An off-centre donor in a parabolic well

The confinement has ω_z = 0.1. In effective atomic units and without spin, H = ½p² + 0.005(z − 1)² − 1/r. Enclose E, the lowest level with L_z = m = 1, in the 3D continuum.

Bounds, including intermediate ones, are rounded outwards (lower ones down, upper ones up), and each ε up to which W ≥ 0 is proved is rounded down. Gaps and percentages come from the printed numbers.

Expanded, H = H₀ − 1/r with H₀ = ½p² + 0.005z² − 0.01z + 0.005. Its spectrum in the sector starts at E₀ = 0.5·0.1 = 0.05.

Dropping the harmonic terms leaves the Coulomb level n = 2, so E ≥ −1/8. Giving 0.48p² to the attraction puts its level n = 2 at −0.125/0.96. Then H₀ − 0.48p² starts at 0.05·√0.04 ≥ 0.0100. Together, E ≥ −0.1203. From above, the trial function r e^(−λr) with nℓ = 2p has ⟨H⟩ = 0.5λ² − 0.5λ + 0.005 + 0.0075/λ², and λ = 0.58 gives E ≤ −0.0945.

To prove E ≥ ε, show that H − ε has no negative eigenvalue. For a share t of the kinetic energy, write H − ε = [t(p² + λ²)/2 − 1/r] + W. The bracket is diagonal in the Sturmians, which are Coulomb functions with the common exponent λ and ⟨1/r⟩ = 1. Its entries are tλn − 1, with n = radial nodes + ℓ + 1, so only the first few are negative. If W ≥ 0, then W ≥ WP(PWP)⁻¹PW for any projector P (Aronszajn), and with P on a few Sturmians that leaves a finite matrix. For one function φ, with w = ⟨s, Wφ⟩ on each Sturmian s, the determinant changes sign, so that one negative eigenvalue is lifted, if ⟨φ, Wφ⟩ + Σw²/(tλn − 1) < 0. Sturmians left out of a table have w = 0.

Take t = 0.73, λ = 0.6 and ε = −0.1074. Then H₀ − 0.365p² starts at 0.05·√0.27 ≥ 0.025980. That is at least ε + tλ²/2 = 0.024, so W ≥ 0. For the single Sturmian φ with nℓ = 2p,
  Wφ = [0.324/r − 0.0676 + 0.005z² − 0.01z]φ.
The table has each operator's element between s and φ at λ = 1. By scaling, w is their sum with the weights −0.0676/0.6 ≈ −0.1126667, 0.005/0.6³ ≈ 0.02314815 and −0.01/0.6² ≈ −0.02777778, plus 0.324 for s = φ.
s (nℓ) | overlap | z² | z | w | tλn − 1 | w²/(tλn − 1)
2p | 2 | 3 | 0 | 0.16811 | −0.124 | −0.22791
3p | −1 | −9/2 | 0 | 0.0085000 | 0.314 | 2.30e-4
3d | 0 | 0 | 3 | −0.083333 | 0.314 | 0.022116
4p | 0 | 9√10/10 | 0 | 0.065881 | 0.752 | 0.0057717
4d | 0 | 0 | −√6/2 | 0.034021 | 0.752 | 0.00154
4f | 0 | 8√15/5 | 0 | 0.14344 | 0.752 | 0.027360
5p | 0 | −3√5/10 | 0 | −0.015528 | 1.19 | 2.03e-4
5f | 0 | −2√30/5 | 0 | −0.050715 | 1.19 | 0.0021614
The last column and ⟨φ, Wφ⟩ = 0.16811 add up to −4.2e-4 < 0. That lifts the bracket's only negative entry, so E ≥ −0.1074.

A mixture φ = Σ c·s does better, at t = 0.55, λ = 0.7 and ε = −0.103. Then H₀ − 0.275p² starts at 0.05·√0.45 ≥ 0.033541. That covers ε + tλ²/2 = 0.03175. With ⟨X⟩ for ⟨s, Xφ⟩ at λ = 0.7,
  w = ⟨s, Wφ⟩ = 0.315·n·c − 0.137⟨1⟩ + 0.005⟨z²⟩ − 0.01⟨z⟩.
s (nℓ) | c | ⟨1⟩ | ⟨z²⟩ | ⟨z⟩ | w | tλn − 1 | w²/(tλn − 1)
2p | 15 | 47.14 | 152.5 | 6.122 | 3.693 | −0.23 | −59.30
3p | −3 | −34.286 | −256.58 | −9.1837 | 0.6711 | 0.155 | 2.906
3d | 1 | 4.2857 | 52.478 | 106.74 | −0.4472 | 0.155 | 1.290
4p | 0 | 6.77631 | 191.795 | 5.80827 | −0.02746 | 0.54 | 0.0014
4d | 0 | −1.7496 | −64.272 | −59.496 | 0.5133 | 0.54 | 0.49
4f | −1 | −5.7143 | 284.04 | 12.646 | 0.8166 | 0.54 | 1.235
5p | 0 | 0 | −59.35 | −1.369 | −0.2831 | 0.925 | 0.087
5d | 0 | 0 | 34.36 | 5.749 | 0.1143 | 0.925 | 0.014
5f | 0 | 2.020 | −100.1 | −4.471 | −0.7325 | 0.925 | 0.5801
5g | 0 | 0 | 46.75 | −21.12 | 0.4450 | 0.925 | 0.21
6p | 0 | 0 | 0.2544 | 0 | 0.001272 | 1.31 | 1.2e-6
6d | 0 | 0 | −7.013 | 1.690 | −0.05197 | 1.31 | 0.0021
6f | 0 | 0 | −20.58 | 0 | −0.1029 | 1.31 | 0.0081
6g | 0 | 0 | −14.78 | 6.680 | −0.1407 | 1.31 | 0.015
6h | 0 | 0 | −93.50 | 0 | −0.4675 | 1.31 | 0.17
7p | 0 | 0 | 2.414 | 0 | 0.01207 | 1.695 | 8.6e-5
7f | 0 | 0 | 11.18 | 0 | 0.05590 | 1.695 | 0.0018
7h | 0 | 0 | 26.99 | 0 | 0.1350 | 1.695 | 0.011
Here Σ cw = 52.12 and the last column sums to −52.28. Their total is negative, so E ≥ −0.103.

Now P takes all Sturmians with n ≤ N. The upper bound is Rayleigh–Ritz's in the same shells, with its own λ, and both are checked in interval arithmetic.
N | functions | λ | t | lower | upper | gap/binding | seconds, given λ
2 | 1 | 0.6 | 0.73 | −0.1074 | −0.0941 | 0.088 | 0.02
3 | 3 | 0.5 | 0.93 | −0.1031 | −0.0977 | 0.036 | 0.01
4 | 6 | 0.65 | 0.62 | −0.10215 | −0.10086 | 0.0085 | 0.01
6 | 15 | 0.65 | 0.62 | −0.101590 | −0.101453 | 9.0e-4 | 0.01
8 | 28 | 0.65 | 0.62 | −0.1015243 | −0.1015076 | 1.1e-4 | 0.01
11 | 55 | 0.8 | 0.43 | −0.10151471 | −0.10151412 | 3.9e-6 | 0.02
15 | 105 | 1 | 0.28 | −0.1015143211 | −0.1015143113 | 6.5e-8 | 0.03
The binding energy obeys 0.1515143113 ≤ E₀ − E ≤ 0.1515143211, and relative gaps use its lower end. The earlier lower bounds fall short of the best upper one by 16% (free atom), 12% (shared kinetic energy), 3.9% (one-function projection) and 0.98% (mixture). For a host like GaAs (mass 0.067, permittivity 12.5) the energy unit is 11.7 meV, so this level lies about 1.77 meV below E₀.

Perturbation theory from −1/8 adds 0.035 at first order, and −0.01056 (ℓ = 1), −0.0078 (ℓ = 2) and −0.01664 (ℓ = 3) at second order. Its total, −0.1250, is below the best lower bound by 16% of the binding energy.

Keeping only the lowest angular momenta, at N = 8 and the same λ, with t searched afresh:
max ℓ | its weight in ψ at N = 15 (uncertified) | lower | upper
1 | 0.9702 | −0.1056 | −0.0955
2 | 0.0141 | −0.1033 | −0.0981
3 | 0.0142 | −0.10182 | −0.10104
4 | 8.8e-4 | −0.10163 | −0.10131
5 | 5.1e-4 | −0.101546 | −0.101470

At N = 8 and λ = 0.65, a small t leaves more Sturmians with tλn < 1, and a large t makes W ≥ 0 fail sooner:
t | 1/(tλ) | W ≥ 0 is proved up to ε = | lower
0.06 | 25.6 | 0.0358 | none found
0.2 | 7.69 | 0.0024 | −0.10193
0.3 | 5.13 | −0.0216 | −0.101583
0.62 | 2.48 | −0.1002 | −0.1015243
0.81 | 1.90 | −0.1494 | −0.1494

The best Ritz function's moments (uncertified), with the first trial's in brackets, are ⟨1/r⟩ ≈ 0.271 (0.290), ⟨x² + y²⟩ ≈ 21.2 (17.8), ⟨z²⟩ ≈ 3.56 (4.46) and ⟨z⟩ ≈ 0.449 (0).

Other levels, bounded the same way:
sector | level | lower | upper | level − E ≥ | ≤
m = 0 | 1 | −0.49036 | −0.49034 | −0.38885 | −0.38882
m = 2 | 1 | −0.02006 | −0.02005 | 0.08145 | 0.08147

The sector's lowest level of H + gz is concave in g, and its slope is the mean ⟨z⟩. So the chords between lower bounds at ±g and E ≤ −0.1015143113 enclose that mean.
g | lower at g | lower at −g | mean ≥ | ≤
0.003 | −0.1003739080 | −0.1030736364 | 0.38 | 0.52
0.0003 | −0.1013816436 | −0.1016511841 | 0.442 | 0.457
0.00003 | −0.1015008653 | −0.1015278189 | 0.4482 | 0.4503